Sharing out the kinetic energy in H₆⁵⁺ as a piece of the triangular lattice

Nuclei 1–6, each of charge 1, are fixed in the xy plane at (0,0), (0,2), (1,1), (3,1), (4,0) and (4,2), with x in units of 0.75 and y in units of 0.75√3. An electron in ℝ³, at distances r₁, …, r₆ from them, has H = −½Δ − 1/r₁ − … − 1/r₆ in atomic units. How well do fragments of fewer than 6 nuclei bound its ground energy E from below?

Bounds are rounded outwards (lower ones down, upper ones up). Gaps, and the percentages of them closed, come from the printed bounds.

The point group D₂h makes the sites within {1,2,5,6} and {3,4} equivalent. The distances are
site | to 1 | to 2 | to 3 | to 4 | to 5 | to 6
1 | 0 | 2.60 | 1.5 | 2.60 | 3 | 3.97
3 | 1.5 | 1.5 | 0 | 1.5 | 2.60 | 2.60

If H is an average of Hamiltonians with charges on fewer sites, E is at least the average of their ground energies, since H's ground state is a trial state for each of these fragments. If each fragment's weight is shared among its images under D₂h, it's enough to match the total charges 4 on {1,2,5,6} and 2 on {3,4}. Single atoms do best with charge 6 each and the weights 2/3 and 1/3, which gives E ≥ −18. For more sites, a search with linear programs picks weights, and charges in steps of 0.5. Beyond pairs it skips some sets of sites, favouring the most spread out. Pairs are certified in spheroidal coordinates, larger fragments by Birman–Schwinger.

With nearest-neighbour pairs:
−½Δ − 4/r₁ − 2/r₃ (sites 1.5 apart) ≥ −9.342, weight 1
Its images average to H, so E ≥ −9.342.

With all pairs:
−½Δ − 3/r₁ − 3/r₄ (sites 2.60 apart) ≥ −5.682, weight 2/3
−½Δ − 3/r₁ − 3/r₆ (sites 3.97 apart) ≥ −5.258, weight 1/3
The charges add up: (2/3)(3) + (1/3)(6) = 4 on {1,2,5,6}; (2/3)(3) = 2 on {3,4}. So E ≥ −(2/3)(5.682) − (1/3)(5.258) ≥ −5.541.

With triples:
−½Δ − 2/r₁ − 2/r₂ − 2/r₄ (sites 2.60, 2.60, 2.60 apart) ≥ −3.739, weight 1
Its images average to H, so E ≥ −3.739.

With quadruples:
−½Δ − 1.5/r₁ − 1.5/r₂ − 1.5/r₅ − 1.5/r₆ (sites 2.60, 3, 3.97, 3.97, 3, 2.60 apart) ≥ −2.811, weight 1/3
−½Δ − 1.5/r₁ − 1.5/r₃ − 1.5/r₄ − 1.5/r₆ (sites 1.5, 2.60, 3.97, 1.5, 2.60, 1.5 apart) ≥ −3.949, weight 2/3
The charges add up: (1/3)(6) + (2/3)(3) = 4 on {1,2,5,6}; (2/3)(3) = 2 on {3,4}. So E ≥ −(1/3)(2.811) − (2/3)(3.949) ≥ −3.570.

All 6 nuclei together, with 16 Sturmian shells each, give −3.3111 ≤ E ≤ −3.3087 in 2.2 s. Gaps are measured from −3.3087.
fragments | site sets tried | lower | gap/(−E) | previous gap closed | added time
atoms | 2 | −18 | 444% | – | –
nearest-neighbour pairs | 2 | −9.342 | 182% | 59% | 0.1 s
all pairs | 6 | −5.541 | 67% | 63% | 0.1 s
triples | 5 | −3.739 | 13% | 81% | 3.3 s
quadruples | 6 | −3.570 | 7.9% | 39% | 13 s

By weight, the chosen pairs are 3.06 apart, against 2.47 over all 15 pairs. Searching again without one pair and its equivalents takes −5.541 to −5.774 for {1,4} and −5.625 for {1,6}. The pair bound lets each fragment choose its own state, with these uncertified moments:
state | ⟨−½Δ⟩ | ⟨1/r⟩ at 1,2,5,6 | ⟨1/r⟩ at 3,4
{1,4}, charges 3, 3 | 4.36 | 1.67 | 1.67
{1,6}, charges 3, 3 | 4.49 | 1.62 | –
all 6 | 0.83 | 0.529 | 1.01
On average they pay 4.40 of kinetic energy for 9.94 of attraction, where the real state pays 0.83 for 4.1.

The nuclei repel by at least 6.813, so the −5.541 from all pairs, unlike the atoms' bound, puts this geometry above −0.5, the energy of hydrogen and 5 distant bare nuclei.